Delsarte–Yudin bounds for 70 particles on the sphere S³ with the long-range repulsion −r

N = 70 classical particles lie on the unit sphere in ℝ⁴, and r is the chord between two. The energy E sums −r over all 2415 pairs, and E₀ is its minimum.

Bounds are rounded outwards (lower ones down, upper ones up). Gaps come from the printed bounds.

With t = x·y = 1 − r²/2, a pair has f(t) = −(2 − 2t)^(1/2). The zonal polynomials of S³ are P₁ = t, P₂ = (4t² − 1)/3, P₃ = 2t³ − t, P₄ = (16t⁴ − 12t² + 1)/5, P₅ = (16t⁵ − 16t³ + 3t)/3, P₆ = (64t⁶ − 80t⁴ + 24t² − 1)/7, P₇ = 16t⁷ − 24t⁵ + 10t³ − t, … By the addition theorem, each structure factor S_k = 1 + (1/35) Σ_pairs P_k(t) is a sum of squares. For h = Σ c_k P_k,
E = 2450 c₀ − 35 h(1) + Σ_pairs (f − h) + 35 Σ_(k≥1) c_k S_k,
so E₀ ≥ 2450 c₀ − 35 h(1) if h ≤ f and c₁, c₂, … ≥ 0.

Where should h touch f? The uniform moments are ⟨t^j⟩ = 0, 1/4, 0, 1/8, 0, 5/64, 0, 7/128, 0, … If S₁ to S_m vanished, a particle's 69 partners would have Σ t^j = 70⟨t^j⟩ − 1 = −1, 33/2, −1, 31/4, −1, 143/32, −1, 181/64, −1, … up to j = m. Rule m, the Gauss or Radau quadrature for these sums, puts w partners at each root t of a polynomial. As f's derivatives are nonnegative, its Hermite interpolant there is an h ≤ f. Each has c_k ≥ 0, and proves E₀ ≥ 35 Σ w f. The last column is the rule's own 1 + Σ w P_(m+1)(t), which no real configuration can make negative. All entries are calculated from the unrounded t and w.
m | polynomial | t (w) | f(t) | lower bound | S_(m+1)
1 | 69t + 1 | −0.014 (69) | −1.424 | −3440 | −22
2 | (t + 1)(136t − 31) | −1 (13.62), 0.228 (55.38) | −2.000, −1.243 | −3362.1 | −24
3 | 130t² + 6t − 31 | −0.512 (33.89), 0.466 (35.11) | −1.739, −1.034 | −3333.0 | −12
4 | (t + 1)(186t² − 50t − 31) | −1 (4.78), −0.295 (37.75), 0.564 (26.47) | −2.000, −1.610, −0.9336 | −3326.29 | −13
5 | 56t³ + 6t² − 26t − 1 | −0.719 (16.54), −0.038 (33.72), 0.650 (18.74) | −1.854, −1.441, −0.8370 | −3322.94 | −7.1
6 | (t + 1)(80t³ − 18t² − 30t + 3) | −1 (2.15), −0.562 (21.73), 0.097 (29.96), 0.690 (15.16) | −2.000, −1.767, −1.344, −0.7876 | −3321.954 | −6.6
7 | 64t⁴ + 16t³ − 42t² − 6t + 3 | −0.824 (8.57), −0.362 (23.05), 0.218 (24.87), 0.719 (12.51) | −1.910, −1.651, −1.250, −0.7503 | −3321.508 | −2.9
8 | (t + 1)(80t⁴ − 48t² + 3) | −1 (1), −0.727 (11.65), −0.266 (22.35), 0.266 (22.35), 0.727 (11.65) | −2.000, −1.859, −1.591, −1.211, −0.7384 | −3321.4168 | 0
The rule for m = 9 is the same. Rule 8 has S₁₀ = 8.9, S₁₁ = 0, S₁₂ = −2.4, S₁₃ = 0, S₁₄ = 1.8.

For an explicit h of degree 7, round the nodes to −0.8, −0.8, −0.4, −0.4, 0.2, 0.2, 0.7, 0.7 (doubled where h is tangent). Calculated unrounded and shown to 6 decimals, f's divided differences are
order 0: −1.897367, −1.897367, −1.67332, −1.67332, −1.264911, −1.264911, −0.774597, −0.774597
order 1: 0.527046, 0.560116, 0.597614, 0.680682, 0.790569, 0.980629, 1.290994
order 2: 0.082675, 0.093745, 0.138446, 0.183146, 0.380119, 0.620731
order 3: 0.027674, 0.044701, 0.074501, 0.179066, 0.481225
order 4: 0.017027, 0.0298, 0.095059, 0.27469
order 5: 0.012774, 0.043506, 0.163301
order 6: 0.020488, 0.079864
order 7: 0.039584
h = −1.897367 + 0.527046(t + 0.8) + 0.082675(t + 0.8)² + 0.027674(t + 0.8)²(t + 0.4) + 0.017027(t + 0.8)²(t + 0.4)² + 0.012774(t + 0.8)²(t + 0.4)²(t − 0.2) + 0.020488(t + 0.8)²(t + 0.4)²(t − 0.2)² + 0.039584(t + 0.8)²(t + 0.4)²(t − 0.2)²(t − 0.7)
= −1.414281 + 0.707408t + 0.178408t² + 0.083932t³ + 0.038019t⁴ + 0.044249t⁵ + 0.071947t⁶ + 0.039584t⁷
= −1.359305 + 0.771861 P₁ + 0.185545 P₂ + 0.081408 P₃ + 0.039985 P₄ + 0.01943 P₅ + 0.007869 P₆ + 0.002474 P₇.
Here f − h = (t + 0.8)²(t + 0.4)²(t − 0.2)²(t − 0.7)² f⁽⁸⁾(ξ)/40320 ≥ 0, h(1) = −0.250733 and E₀ ≥ −3321.53.

Rule 8 violates S₁₂ ≥ 0. Linear programs go further, with h ≤ f proved in interval arithmetic.
degree | k > 8 held at S_k ≈ 0 | nearest shells t (w) with w ≥ 0.01, uncertified | lower bound | next S_k ≤ −0.002 (k ≤ 26) | seconds
12 | 12 | −0.158 (13.44), 0.282 (21), 0.729 (11.48) | −3321.4063 | S₁₃ = −1.6 | 0.06
13 | 11, 12, 13 | −0.042 (8.99), 0.295 (19.49), 0.73 (11.38) | −3321.4015 | S₁₄ = −1.3 | 0.07
14 | 11, 12, 13, 14 | 0.043 (8.78), 0.309 (17.57), 0.731 (11.29) | −3321.3979 | S₁₅ = −0.72 | 0.07
15 | 11, 12, 13, 14, 15 | 0.082 (9.07), 0.317 (16.39), 0.731 (11.26) | −3321.3967 | S₁₉ = −0.65 | 0.08
26 | 11, 12, 13, 14, 15, 19, 24 | 0.098 (8.94), 0.319 (15.98), 0.731 (11.25) | −3321.3966 | – | 0.1

The best of 1000 numerical descents has, numerically, 37 kinds of site, with t from −0.999 to 0.790. Its verified energy gives −3321.3966 ≤ E₀ ≤ −3321.3322. Random positions average −3279.87, so the correlation energy (the amount that the upper bound saves) is 41.46. Relative to the correlation energy, the gap is 286% at degree 1, 98% at 2, 28% at 3, 12% at 4, 3.9% at 5, 1.5% at 6, 0.42% at 7, 0.20% at 8, 0.18% at 12, 0.17% at 13, 0.16% at 14, 0.16% at 15 and 0.16% at 26.

Of the remaining gap of 0.0644, Σ (f − h) supplies 46.5% (all shares are uncertified, and from unrounded values). Here the trial's pairs are assigned to the relaxed optimum's nearest shell in t:
r | partners, relaxed | partners, trial | share of gap
0.734 | 11.3 | 11.74 | 41.4%
1.167 | 16.0 | 14.54 | 3.5%
1.343 | 8.94 | 10.46 | 0.1%
1.568 | 8.55 | 7.86 | under 0.1%
1.634 | 11.7 | 11.46 | under 0.1%
1.797 | 3.48 | 5.03 | under 0.1%
1.880 | 8.15 | 6.74 | 0.7%
1.997 | 0.90 | 1.17 | 0.8%
The S_k supply 53.5%, with 15.5% from those that the next table leaves out. Forbidding P_k at degree 26 adds the last column to the relative gap. A 0 means zero within the solvers' tolerance.
k | c_k | relaxed S_k | trial S_k | share of gap | loss
1 | 0.773 | 0 | 1.0×10⁻⁹ | under 0.1% | 2400%
2 | 0.187 | 0 | 1.6×10⁻⁵ | 0.2% | 235%
6 | 0.0103 | 0 | 0.0072 | 4.0% | 3.5%
7 | 0.00400 | 0 | 0.022 | 4.9% | 1.1%
8 | 0.00101 | 0 | 0.17 | 9.3% | 0.13%
9 | 0 | 1.1 | 2.4 | 0% | 0
10 | 0 | 6.6 | 3.7 | 0% | 0
11 | 0.000244 | 0 | 0.72 | 9.5% | 0.0084%
12 | 0.000408 | 0 | 0.46 | 10.1% | 0.029%

No slack term can exceed the gap, so a ground state has every r ≥ 0.24 (by interval bounds on the last f − h; the trial's least is 0.648) and S₁ ≤ 0.0644/(35c₁) ≤ 0.0024, or |Σx| ≤ 0.41.